Critical couplings of the Gaussian-screened Coulomb potential, from Birman–Schwinger traces

In the continuum in three dimensions, H = −∇² − g v(r) (ħ = 1, mass ½), with v(r) = e^(−r²)/r. Bound states with ℓ = 0 appear at couplings g₁ < g₂ < …. Bound the first two from the sums Tₙ = Σⱼ gⱼ⁻ⁿ, then repeat for ℓ = 1 and for ℓ = 2.

Bounds are rounded outwards (lower ones down, upper ones up). Percentages come from the printed numbers.

At zero energy the radial function is f, with f″ + 2f′/r = −g v f and f(0) = 1. It decays when the Jost function D(g) = f(∞) vanishes. Expanding f = Σ(−g)ⁿfₙ gives f₀ = 1 and fₙ₊₁(r) = ∫₀^r s v(s) [1 − s/r] fₙ(s) ds, and these nested integrals were enclosed with piecewise Taylor polynomials in 0.3 s. With D = Σ(−g)ⁿdₙ:

d₁ = ∫ r v dr = √π/2 ≈ 0.8862269
d₂ ≈ 0.2194123, d₃ ≈ 0.02524816, d₄ ≈ 0.001675180, d₅ ≈ 0.00007226697, d₆ ≈ 2.188976×10⁻⁶

Decimals are shown rounded, and later steps use unrounded values. D is the determinant Π(1 − g/gⱼ) of a positive kernel, so T₁ = d₁, T₂ = d₁T₁ − 2d₂, and so on by Newton's identities:

T₂ ≈ 0.78539816 − 0.43882457 ≈ 0.34657359
T₃ ≈ 0.30714285 − 0.19444908 + 0.075744476 ≈ 0.18843825
T₄ ≈ 0.16699905 − 0.076042504 + 0.022375598 − 0.0067007196 ≈ 0.10663142
T₅ ≈ 0.060781062, T₆ ≈ 0.034697626

Positivity means Tₙ^(−1/n) < g₁ < Tₙ₋₁/Tₙ. By Bonferroni's inequalities, the first zero of D cut off at order n is a lower bound for odd n and an upper one for even n. A validated node count gives 1.75102193 < g₁ < 1.75102194, and brackets give each printed bound's relative error, from the middle of that interval.

n | Tₙ^(−1/n) | Tₙ₋₁/Tₙ | zero at order n
1 | 1.12 (36%) | none | 1.12 (36%)
2 | 1.698 (3.0%) | 2.56 (46%) | none
3 | 1.7442 (0.39%) | 1.840 (5.1%) | 1.709 (2.4%)
4 | 1.7499 (0.064%) | 1.768 (0.97%) | 1.7547 (0.21%)
5 | 1.75083 (0.011%) | 1.7544 (0.19%) | 1.75083 (0.011%)
6 | 1.750988 (0.0019%) | 1.75174 (0.041%) | 1.7510296 (0.00044%)

Four traces also define a 2×2 Ritz problem, (T₁ − gT₂)(T₃ − gT₄) = (T₂ − gT₃)², or g² − 20.17881g + 32.40964 = 0. Its roots G₁ ≈ 1.75955 and G₂ ≈ 18.419 give g₁ ≤ 1.7596, 2.0 times closer than T₃/T₄, and g₂ ≤ 18.5. Taking G₂⁻⁴ ≈ 8.69×10⁻⁶ out of T₄ raises that trace's bound from 1.749962 to g₁ ≥ 1.749997, which removes 3.3% of its error. Taking G₁⁻² ≈ 0.32300 out of T₂ gives g₂ ≥ 6.51, which is 18% below the node count's g₂ ≈ 7.9671.

For ℓ = 1, the kernel is [1 − (s/r)³]/3:
d₁ = ∫ r v dr/3 = √π/6 ≈ 0.2954090
d₂ ≈ 0.03510954, d₃ ≈ 0.002322528, d₄ ≈ 0.00009878818
T₂ ≈ 0.08726646 − 0.07021908 ≈ 0.01704738
T₃ ≈ 0.005035949 − 0.010371674 + 0.006967583 ≈ 0.001631858
T₄ ≈ 0.0004820656 − 0.0005985257 + 0.0006860955 − 0.0003951527 ≈ 0.0001744827
Then g² − 76.16039g + 614.5914 = 0, so 8.701 ≤ g₁ ≤ 9.18 and, from T₃, 14.3 ≤ g₂ ≤ 67.0.

For ℓ = 2, the kernel is [1 − (s/r)⁵]/5:
d₁ = ∫ r v dr/5 = √π/10 ≈ 0.1772454
d₂ ≈ 0.01377649, d₃ ≈ 0.0006345193, d₄ ≈ 0.00001970209
T₂ ≈ 0.031415927 − 0.027552983 ≈ 0.003862944
T₃ ≈ 0.0006846889 − 0.0024418195 + 0.0019035580 ≈ 0.0001464274
T₄ ≈ 0.000025953584 − 0.000053217810 + 0.000112465625 − 0.000078808373 ≈ 6.393026×10⁻⁶
Then g² − 174.3499g + 3389.109 = 0, so 19.88 ≤ g₁ ≤ 22.3 and, from T₃, 26.1 ≤ g₂ ≤ 153.

In these two cases node counts give g₁ ≈ 8.7942 and 20.486, and g₂ ≈ 19.821 and 36.245, so g₂/g₁ goes from 4.55 to 2.25 and 1.77. Bargmann's 1/T₁ now falls short of g₁ by 62% and 72%, and T₂^(−1/2) by 13% and 21%. Since 18.5 < 19.88, the second ℓ = 0 level binds before the first ℓ = 2 level.